Sum-rule bounds on the polarizability of SiAs⁻

SiAs⁻ has a bond of 2.11 Å, with z pointing from Si to As. Ĥ is the Coulomb Hamiltonian of 8 electrons (40 more are frozen) in 8 orbitals: 11σ² 12σ² 5π⁴ of Hartree–Fock (RHF) in aug-cc-pVDZ, and the 4 virtual combinations spanning their coupled response to an electric field along z. Its rounded integrals define a finite-basis problem, not the continuum one. Energies are in Eh, with totals counted from E(RHF) = −2523.119 Eh. The Fock levels are 11σ −0.309 (59% on Si), 12σ −0.126 (52% on Si), 5π −0.101 (67% on As), v₁ 0.199, v₂ 0.223 and v₃ 0.341. Percentages are uncertified weights of orbitals on atoms and, below, of vectors in excitations i → a of the RHF determinant (only the largest are listed).

ψ is the lowest of 492 ¹A₁ states (in C₂v). An excited state n, at ω above it, has strength s = |⟨n|Z|ψ⟩|², where Z sums the electrons' coordinates. Bound α_zz = 2Σs/ω in atomic units, from the sums m_k = Σsωᵏ, which are expectation values in ψ, and a sharp floor under ω. Bounds are rounded outwards. Widths are taken from the printed bounds; other table entries, intermediate steps and diagnostics use unrounded values.

Z takes ψ into 491 excited ¹A₁ states, as 52% 5π → v₁ and 41% 12σ → v₂. The lowest (97% 5π → v₁) has ω ≥ Δ = 0.131. Both ψ and Δ come from an untimed diagonalization, and are then verified. The sums are m₀ = 16.0208, m₁ = 3.42564, m₂ = 0.775544 and m₃ = 0.202174. Putting every ω at Δ gives Unsöld's α_zz ≤ 2m₀/Δ = 32.042/0.131 ≈ 245. The mean is a₁ = m₁/m₀ = 0.21382, so by convexity α_zz ≥ 32.042/0.21382 ≈ 149. With the variance b₁² = m₂/m₀ − a₁² ≈ 0.002688, the worst case is a 2×2 matrix with elements a₁, b₁ and a* that has one level at Δ. That needs a* = 0.131 + 0.002688/(0.21382 − 0.131) ≈ 0.1635, so α_zz ≤ 32.042/(0.21382 − 0.002688/0.1635) ≈ 163. From m₃ the true element is a₂ ≈ 0.6302, and 32.042/(0.21382 − 0.002688/0.6302) ≈ 152.9 is a lower bound again. In general the sums through m_2k fix k Lanczos steps, and α_zz = 2m₀/(a₁ − b₁²/(a₂ − b₂²/…)). As the derivatives of 1/ω alternate in sign, this is too low when cut off after a_k (Gauss), and too high when closed by the a* that puts a pole at Δ (Radau):
k | a_k | b_k | a* | α_zz ≥ | ≤ | width/middle
1 | 0.2138 | 0.05184 | 0.1635 | 149 | 163 | 9.0%
2 | 0.6302 | 0.2173 | 0.2321 | 152.9 | 154.4 | 0.98%
3 | 1.047 | 0.4197 | 0.3472 | 153.14 | 153.41 | 0.18%
4 | 0.9548 | 0.5316 | 0.5961 | 153.196 | 153.287 | 0.059%
5 | 1.098 | 0.5311 | 0.6930 | 153.224 | 153.261 | 0.024%

The 5 steps take 0.6 ms. At k = 2, Gauss puts the rounded strengths 15.78 at 0.207 and 0.24 at 0.637, and Radau 1.05 at 0.131, 14.84 at 0.215 and 0.13 at 0.730. The uncertified spectrum's main lines are 0.611 at 0.173 (69% 12σ → v₂) and 15.0 at 0.208 (69% 5π → v₁). Radau's pole at Δ gives 10% of its bound, but that level is dark. The upper side has 77% of the unrounded slack. The oscillator strengths sum to 2m₁ = 6.85, against 8 active electrons.

For comparison, coupled Hartree–Fock with all electrons and all of aug-cc-pVDZ gives α_zz = 146 (uncertified). At a frequency ν < 0.131, 2/ω becomes 1/(ω − ν) + 1/(ω + ν). At k = 5, the ν² coefficient of α_zz lies in [3582, 3600], and α_zz(ν) in:
ν | k = 1 | k = 2 | k = 5
0.039 | [155, 172] | [158.4, 160.7] | [158.877, 158.944]
0.079 | [173, 213] | [178.7, 185.1] | [179.45, 179.76]
0.12 | [218, 551] | [229, 301] | [231.4, 237.0]

Changing Si–As from 2.11 Å, with new orbitals:
Si–As | Δ | m₀ | a₁ | b₁ | α_zz at k = 1 | at k = 5
1.80 Å | 0.167 | 14.34 | 0.2238 | 0.0590 | [128.1, 137.5] | [133.818, 133.865]
2.50 Å | 0.103 | 18.51 | 0.2005 | 0.0547 | [184, 208] | [189.602, 189.683]

So α_zz rises at each step from 1.80 Å to 2.50 Å.